Closed-form bounds for a nine-site piece of the square lattice in the Hubbard model

The sites, with one orbital each, lie on a square grid:

 1   2   3
 4   5   6
 7   8   9

The 12 nearest-neighbour bonds are 1–2–3, 4–5–6, 7–8–9, 1–4, 2–5, 3–6, 4–7, 5–8 and 6–9. The Hamiltonian is H = −t Σ hᵢⱼ + U Σ nᵢ↑nᵢ↓, where hᵢⱼ = Σσ (c†ᵢσ cⱼσ + h.c.) hops along a bond. Here t = 1 and U = 8, so energies are in units of t.

We bracket E₀, the lowest energy of this finite lattice model with nine electrons, from the bond graph and its spectrum. Working figures are rounded, while bounds come from interval arithmetic.

Bounds are rounded outwards (lower ones down, upper ones up), and working figures to the nearest. Gaps and percentages come from the printed bounds, and a percentage after “at least” is rounded down.

The graph is bipartite, with the five sites 1, 3, 5, 7 and 9 on one sublattice and four on the other, so by Lieb's theorem the ground state has spin 1/2. Its adjacency matrix A has three zero eigenvalues, and the others are ±x, where y = x² solves y³ − 12y² + 36y − 32 = 0. So x = 2.8284 and 1.4142 (twice). Dropping the repulsion gives E₀ ≥ −2Σx ≥ −11.314.

Langer and Mattis's bound splits H − 18 by spin, into two copies of Tσ + 2Σsᵢ(nᵢσ − ½), where Tσ is one spin's hopping and sᵢ = 2nᵢ,−σ − 1 = ±1 is conserved. With s the diagonal matrix of those signs, each is at least −½tr√(A² + 4 − 2(As + sA)). Changing sign on one sublattice reverses only the last term, so by concavity it can be dropped:
E₀ ≥ 18 − tr√(A² + 4) ≈ 18 − 2(3.4641 + 2×2.4495) − 3×2 = −4.7262, and the certified bound is E₀ ≥ −4.727.

Counting closed walks avoids the eigenvalues. From tr A² = 24, Jensen's inequality gives E₀ ≥ 18 − 9√(8/3 + 4) ≥ −5.238. The graph has 12 bonds, 22 two-bond paths, 40 three-bond paths, eight three-armed stars, four 4-cycles, 16 tailed 4-cycles and four 6-cycles, so tr A⁴ = 2×12 + 4×22 + 8×4 = 144 and tr A⁶ = 2×12 + 12×22 + 6×40 + 12×8 + 48×4 + 12×16 + 12×4 = 1056. The Gauss rule with these moments of y = x² has nodes at the roots of 5y² − 42y + 32, 0.847 and 7.553, with weights 6.558 and 2.442. It can only overestimate √(y + 4), whose fourth derivative is negative, so E₀ ≥ −4.739, which recovers 98% of the 0.511 that Jensen lost.

For upper bounds, let the two spins fill the negative levels of −A with opposite staggered potentials ±Δ. At Δ = 3.7, with ω = √(x² + Δ²), each eigenvalue ±x contributes −x²/ω to the hopping energy and Δ/ω to the total staggered moment.

x | eigenvalues | ω | x²/ω | Δ/ω
2.8284 | 2 | 4.6572 | 1.7177 | 0.7945
1.4142 | 4 | 3.9611 | 0.5049 | 0.9341
0.0000 | 3 | 3.7000 | 0.0000 | 1.0000

The hopping energy is −5.4550, and the moment per site is m = 0.92504. Each site's double occupancy is (1 − mᵢ²)/4, and uneven moments only lower the total, so this spin-density wave's repulsion is at most 18(1 − m²) ≈ 2.5974, and E₀ ≤ −2.857. A self-consistent unrestricted determinant reaches −2.862, with |n↑ − n↓| = 0.94 (1, 3, 7, 9), 0.92 (2, 4, 6, 8) and 0.89 (5) on the sites in brackets.

A product of singlets puts the two-electron ground state on 2–3, 4–7, 5–8 and 6–9 (4 − √20 = −0.4721 each), and leaves one electron on site 1. The other eight bonds average to zero, so E₀ ≤ −1.888.

With the unrestricted determinant, −4.727 ≤ E₀ ≤ −2.862, a gap of 65% of that state's binding energy from separate sites. A Lanczos vector over 15,876 determinants reaches −3.491, so at least 33% of that gap is on the upper side. Redoing the closed-form constructions at other U gives:

U | E₀ ≥ | ≤ spin-density wave | ≤ product of singlets | gap to the best of these
0.5 | −10.592 | −10.327 | −7.062 | 2.6%
1 | −9.924 | −9.374 | −6.246 | 5.9%
2 | −8.745 | −7.621 | −4.944 | 15%
4 | −6.929 | −5.087 | −3.313 | 36%
16 | −2.769 | −1.480 | −0.984 | 87%